Casimir bounds for a Heisenberg magnet in a field on an infinite chain of period three

Site i has spin sᵢ and spin vector Sᵢ (ħ = 1). H is the sum of h over all shifts of the site numbers by multiples of 3. Enclose the ground-state energy per cell, e₀, for
  (a) h = 2S₁·S₂ + S₂·S₃ + 2S₃·S₄ − 4(S₁ᶻ + S₂ᶻ + S₃ᶻ), with spin 3/2 on sites 1 and 2; 2 on site 3
  (b) h = 2S₁·S₂ + 3S₂·S₃ + S₃·S₄ − 6(S₁ᶻ + S₂ᶻ + S₃ᶻ), with spin 1 on sites 1 and 3; 1/2 on site 2

Bounds are rounded outwards (lower ones down, upper ones up). Percentages come from the rounded numbers as printed.

(a) Giving each term its own lowest eigenvalue, e₀ ≥ −41. Larger blocks can do better, and the addition of angular momenta solves some of them. Translates of a term count as the same term.

If the spins of two groups of sites add up to p ≥ q, the scalar product of their spin vectors is at least −q(p + 1). Two groups of sites whose spins add up to p and q have, at total spin S, a scalar product of at least [S(S+1) − p(p+1) − q(q+1)]/2. When a block's field μ equals one of its allowed values of S, S(S+1)/2 − μS is least there. Allowing single bonds to take shares of the field, write h as the sum of the left sides in
  (2/3)S₄·S₃ ≥ −(2/3)·(3/2)·3 = −3
  (4/3)[S₄·S₃ − (3/2)(S₃ + S₄)ᶻ] ≥ (4/3)[(15/4 − 15/4 − 6)/2 − 9/4] = −7
  2[S₁·S₂ − (S₁ + S₂)ᶻ] ≥ 2[(2 − 2·(15/4))/2 − 1] = −15/2
  (1/2)[S₂·S₃ − (3/2)(S₂ + S₃)ᶻ] ≥ (1/2)[(15/4 − 15/4 − 6)/2 − 9/4] = −21/8
  (1/2)[S₂·S₃ − (5/2)(S₂ + S₃)ᶻ] ≥ (1/2)[(35/4 − 15/4 − 6)/2 − 25/4] = −27/8
The shared terms add up: 2/3 + 4/3 = 2 for S₃·S₄; −(4/3)·(3/2) − 2 = −4 for S₁ᶻ; −(4/3)·(3/2) − (1/2)·(3/2) − (1/2)·(5/2) = −4 for S₃ᶻ; −2 − (1/2)·(3/2) − (1/2)·(5/2) = −4 for S₂ᶻ; 1/2 + 1/2 = 1 for S₂·S₃. So e₀ ≥ −47/2 = −23.5.

Allowing stars (a site with some of its neighbours), write h as the sum of the left sides in
  (10/9)[S₄·S₃ − (3/2)(S₃ + S₄)ᶻ] ≥ (10/9)[(15/4 − 15/4 − 6)/2 − 9/4] = −35/6
  (11/9)[S₁·S₂ − (S₁ + S₂)ᶻ] ≥ (11/9)[(2 − 2·(15/4))/2 − 1] = −55/12
  (2/9)[S₁·S₂ − 2(S₁ + S₂)ᶻ] ≥ (2/9)[(6 − 2·(15/4))/2 − 4] = −19/18
  (2/3)[S₂·S₃ − (5/2)(S₂ + S₃)ᶻ] ≥ (2/3)[(35/4 − 15/4 − 6)/2 − 25/4] = −9/2
  (5/9)S₄·(S₃ + S₅) ≥ −(5/9)·(3/2)·(9/2) = −15/4
  (1/3)[S₃·(S₂ + S₄) − 2(S₂ + S₃ + S₄)ᶻ] ≥ (1/3)[(6 − 6 − 12)/2 − 4] = −10/3
Here 10/9 + 5/9 + 1/3 = 2 for S₃·S₄; −(10/9)·(3/2) − 11/9 − (2/9)·2 − (1/3)·2 = −4 for S₁ᶻ; −(10/9)·(3/2) − (2/3)·(5/2) − (1/3)·2 = −4 for S₃ᶻ; 11/9 + 2/9 + 5/9 = 2 for S₁·S₂; −11/9 − (2/9)·2 − (2/3)·(5/2) − (1/3)·2 = −4 for S₂ᶻ; 2/3 + 1/3 = 1 for S₂·S₃. So e₀ ≥ −415/18 ≥ −23.0556.

For an upper bound, take the state, repeated every three sites, with
  S₃ + S₅ (spin 7/2) and S₄ coupled to spin 2 up, with scalar product −27/4 and ⟨S₃ᶻ⟩ = 12/7, ⟨S₄ᶻ⟩ = −1, ⟨S₅ᶻ⟩ = 9/7
In a group of sites at its largest spin p, Sᵢ acts as sᵢ/p times the group's spin, and an inner bond gives sᵢsⱼ. The moments follow from a rule: if spins p and q are coupled to total spin S with Sᶻ = S, the first has the mean z component [S(S+1) + p(p+1) − q(q+1)]/(2S + 2). A bond between separate factors of the state gives ⟨Sᵢᶻ⟩⟨Sⱼᶻ⟩. This gives ⟨h⟩ = 2·(−81/28) + (9/7)·(12/7) + 2·(−27/7) − 4·2 = −1891/98 ≤ −19.2959.

Hence −23.0556 ≤ e₀ ≤ −19.2959, a gap of 19% of the trial energy's depth below the spectrum's mean (at 0). A ring of 6 sites gives −20.332 (uncertified).

(b) Term by term, e₀ ≥ −22.

Allowing single bonds to take shares of the field, write h as the sum of the left sides in
  (1/2)(−S₃·S₄) ≥ −1/2
  (3/2)[S₄·S₃ − 2(S₃ + S₄)ᶻ] ≥ (3/2)[(6 − 2·2)/2 − 4] = −9/2
  2[S₁·S₂ − (3/2)(S₁ + S₂)ᶻ] ≥ 2[(15/4 − 2 − 3/4)/2 − 9/4] = −7/2
  S₂·S₃ ≥ −(1/2)·2 = −1
  2[S₂·S₃ − (3/2)(S₂ + S₃)ᶻ] ≥ 2[(15/4 − 3/4 − 2)/2 − 9/4] = −7/2
Here −1/2 + 3/2 = 1 for S₃·S₄; −(3/2)·2 − 2·(3/2) = −6 for S₁ᶻ, S₃ᶻ; −2·(3/2) − 2·(3/2) = −6 for S₂ᶻ; 1 + 2 = 3 for S₂·S₃. So e₀ ≥ −13.

Allowing stars, write h as the sum of the left sides in
  (1/3)(−S₁ᶻ) ≥ −1/3
  S₄·S₃ − 2(S₃ + S₄)ᶻ ≥ (6 − 2·2)/2 − 4 = −3
  (4/3)[S₁·S₂ − (3/2)(S₁ + S₂)ᶻ] ≥ (4/3)[(15/4 − 2 − 3/4)/2 − 9/4] = −7/3
  (7/9)S₂·S₃ ≥ −(7/9)·(1/2)·2 = −7/9
  (14/9)[S₂·S₃ − (3/2)(S₂ + S₃)ᶻ] ≥ (14/9)[(15/4 − 3/4 − 2)/2 − 9/4] = −49/18
  (2/3)[S₂·(S₁ + S₃) − (5/2)(S₁ + S₂ + S₃)ᶻ] ≥ (2/3)[(35/4 − 3/4 − 6)/2 − 25/4] = −7/2
Here −1/3 − 1·2 − (4/3)·(3/2) − (2/3)·(5/2) = −6 for S₁ᶻ; −1·2 − (14/9)·(3/2) − (2/3)·(5/2) = −6 for S₃ᶻ; 4/3 + 2/3 = 2 for S₁·S₂; −(4/3)·(3/2) − (14/9)·(3/2) − (2/3)·(5/2) = −6 for S₂ᶻ; 7/9 + 14/9 + 2/3 = 3 for S₂·S₃. So e₀ ≥ −38/3 ≥ −12.6667.

For an upper bound, take the state, repeated every three sites, with
  S₂ and S₁ + S₃ (spin 2) coupled to spin 3/2 up, with scalar product −3/2 and ⟨S₁ᶻ⟩ = ⟨S₃ᶻ⟩ = 9/10, ⟨S₂ᶻ⟩ = −3/10
This gives ⟨h⟩ = 2·(−3/4) + 3·(−3/4) + (9/10)·(9/10) − 6·(3/2) = −11.94.

Hence −12.6667 ≤ e₀ ≤ −11.94, a gap of 6.1% of the trial energy's depth below the spectrum's mean (at 0). A ring of 9 sites gives −12.083.